The order of the low levels of two electrons on charges 1/2, 3/2, 3/2 and 3/2 (centred triangle, R = 1.5 bohr)

Two electrons move in the continuum around fixed point charges: X(2), X(3) and X(4) form an equilateral triangle, at a distance R from X(1) at its centre, where R = 1.5. In atomic units Ĥ = h₁ + h₂ + 1/r₁₂, with h = −∇²/2 − (1/2)/r_X(1) − (3/2)/r_X(2) − (3/2)/r_X(3) − (3/2)/r_X(4). Energies omit the Coulomb energy among the centres, 3·(3/4)/1.5 + 3·(9/4)/2.598 ≈ 4.098. The point group is D3h, with X(1) at (0, 0, 0), X(2) at (1.50, 0, 0), X(3) at (−0.75, 1.30, 0) and X(4) at (−0.75, −1.30, 0). Levels are numbered 1¹A₁′, 2¹A₁′, … in each sector. How much of their order can be proved?

Bounds are rounded outwards (lower ones down, upper ones up). Gaps come from the printed numbers.

The states of h below −0.61 are counted by the eigenvalues above 1 of its Birman–Schwinger kernel. Expanding that in 1540 Sturmians, with a bound on the rest, shows that eigenvalue number 29 is at most 0.972, so there are only 28: 6×a₁′ + 6×e′ + 3×a₂″ + 3×e″ + a₂′. Gaussian orbitals |i⟩ approximate those, and 2×a₁′ + e′ + e″ more allow for correlation. Bounds on their residuals prove h ≥ Σ eᵢ|i⟩⟨i| − 0.61(1 − P), where P projects on all 34. These are the main ones used below, with their radius about the centre of charge, their mean inverse distance from each kind of centre (which shows where they sit) and their e:

orbital | √⟨r²⟩ | ⟨1/r_X(1)⟩ | ⟨1/r_X(2)⟩ | e
1a₁′ | 1.44 | 0.96 | 0.75 | −2.9534
1e′ | 1.76 | 0.66 | 0.82 | −2.4703
1a₂″ | 2.07 | 0.60 | 0.48 | −1.6640
2a₁′ | 2.19 | 0.85 | 0.58 | −1.5436
2e′ | 2.4 | 0.50 | 0.49 | −1.4005
3a₁′ | 2.9 | 0.42 | 0.43 | −1.2417
1e″ | 2.8 | 0.43 | 0.41 | −1.1754
3e′ | 3.6 | 0.37 | 0.36 | −1.0829

Without repulsion a configuration has its bare energy, the sum of its e. A state with an electron outside P is only known to lie above −2.9534 − 0.61 = −3.5634, a ceiling on every bound from these orbitals. Bazley's projection restores part of the repulsion: by Cauchy–Schwarz, 1/r₁₂ is at least the operator that is (Q r₁₂ Q)⁻¹ on a set Q of configurations and 0 elsewhere, so that replacement lowers every level. Here Q holds all 1156 products, and the true Ĥ in the same space gives upper bounds (32 s). Each gap is relative to the level's distance below the one-electron ion at −2.953.

level | leading configuration (uncertified) | its bare energy | lower | upper | gap
1¹A₁′ | (1a₁′)² 94% | −2.9534 − 2.9534 = −5.9068 | −5.315 | −5.293 | 0.94%
1³E′ | 1a₁′ 1e′ 99% | −2.9534 − 2.4703 = −5.4237 | −4.996 | −4.984 | 0.59%
1¹E′ | 1a₁′ 1e′ 76% | −2.9534 − 2.4703 = −5.4237 | −4.818 | −4.786 | 1.7%
1³A₂′ | (1e′)² 99% | −2.4703 − 2.4703 = −4.9406 | −4.547 | −4.535 | 0.76%
2¹E′ | (1e′)² 69% | −2.4703 − 2.4703 = −4.9406 | −4.352 | −4.287 | 4.9%
2¹A₁′ | (1e′)² 79% | −2.4703 − 2.4703 = −4.9406 | −4.268 | −4.198 | 5.6%
1³A₂″ | 1a₁′ 1a₂″ 97% | −2.9534 − 1.6640 = −4.6174 | −4.192 | −4.177 | 1.2%
1¹A₂″ | 1a₁′ 1a₂″ 93% | −2.9534 − 1.6640 = −4.6174 | −4.129 | −4.096 | 2.9%
1³A₁′ | 1a₁′ 2a₁′ 93% | −2.9534 − 1.5436 = −4.4970 | −4.068 | −4.049 | 1.7%
3¹A₁′ | 1a₁′ 2a₁′ 63% | −2.9534 − 1.5436 = −4.4970 | −3.959 | −3.924 | 3.6%
2³E′ | 1a₁′ 2e′ 95% | −2.9534 − 1.4005 = −4.3539 | −3.955 | −3.939 | 1.6%
3¹E′ | 1a₁′ 2e′ 85% | −2.9534 − 1.4005 = −4.3539 | −3.918 | −3.888 | 3.2%
2³A₁′ | 1a₁′ 3a₁′ 92% | −2.9534 − 1.2417 = −4.1951 | −3.843 | −3.826 | 1.9%
4¹A₁′ | 1a₁′ 3a₁′ 66% | −2.9534 − 1.2417 = −4.1951 | −3.816 | −3.778 | 4.6%
1¹E″ | 1a₁′ 1e″ 65% | −2.9534 − 1.1754 = −4.1288 | −3.804 | −3.795 | 1.1%
1³E″ | 1a₁′ 1e″ 78% | −2.9534 − 1.1754 = −4.1288 | −3.784 | −3.772 | 1.5%
3³E′ | 1a₁′ 3e′ 93% | −2.9534 − 1.0829 = −4.0363 | −3.743 | −3.728 | 1.9%
4¹E′ | 1a₁′ 3e′ 83% | −2.9534 − 1.0829 = −4.0363 | −3.736 | −3.713 | 3.0%
2³E″ | 1e′ 1a₂″ 78% | −2.4703 − 1.6640 = −4.1343 | −3.707 | −3.691 | 2.2%
2¹E″ | 1e′ 1a₂″ 59% | −2.4703 − 1.6640 = −4.1343 | −3.664 | −3.638 | 3.8%

The same calculation puts every other level at −3.605 or above, so exactly 5·1 + 6·2 + 4·3 + 5·6 = 59 states lie lower, counting each level's spin and spatial degeneracy. The proved order is 1¹A₁′ < 1³E′ < 1¹E′ < 1³A₂′ < 2¹E′ < 2¹A₁′ < 1³A₂″ < 1¹A₂″ < 1³A₁′ < {3¹A₁′, 2³E′} < 3¹E′ < 2³A₁′ < {4¹A₁′, 1¹E″, 1³E″} < {3³E′, 4¹E′} < 2³E″ < 2¹E″, with chains of overlapping enclosures in braces. Within braces, 1¹E″ lies below 1³E″. Repulsion puts 4¹E′ below 2¹E″, although 1a₁′ 3e′ starts 0.0980 above 1e′ 1a₂″.

Separate Temple–Lehmann bounds with correlated Gaussians narrow 1¹A₁′ to [−5.2962690, −5.2962508], 1³E′ to [−4.9862770, −4.9862287] and 1¹E′ to [−4.792160, −4.791990].

Where one configuration makes up at least half of both a triplet and a singlet of the same symmetry, the best of these enclosures test Hund's rule. The means are those of the pure configuration in each spin:

configuration | levels | ⟨r₁₂⟩ | ⟨1/r₁₂⟩ | singlet − triplet | lower level
1a₁′ 1e′ | 1³E′, 1¹E′ | 2.48, 1.70 | 0.450, 0.806 | [0.1940687, 0.1942870] | triplet
1a₁′ 1a₂″ | 1³A₂″, 1¹A₂″ | 2.50, 2.20 | 0.461, 0.578 | [0.048, 0.096] | triplet
1a₁′ 2a₁′ | 1³A₁′, 3¹A₁′ | 2.45, 2.30 | 0.480, 0.660 | [0.090, 0.144] | triplet
1a₁′ 2e′ | 2³E′, 3¹E′ | 2.65, 2.56 | 0.442, 0.514 | [0.021, 0.067] | triplet
1a₁′ 3a₁′ | 2³A₁′, 4¹A₁′ | 3.04, 3.01 | 0.381, 0.420 | [0.010, 0.065] | triplet
1a₁′ 1e″ | 1³E″, 1¹E″ | 2.94, 2.91 | 0.396, 0.428 | [−0.032, −0.011] | singlet
1a₁′ 3e′ | 3³E′, 4¹E′ | 3.61, 3.59 | 0.329, 0.367 | [−0.008, 0.030] | undecided
1e′ 1a₂″ | 2³E″, 2¹E″ | 2.56, 2.53 | 0.450, 0.491 | [0.027, 0.069] | triplet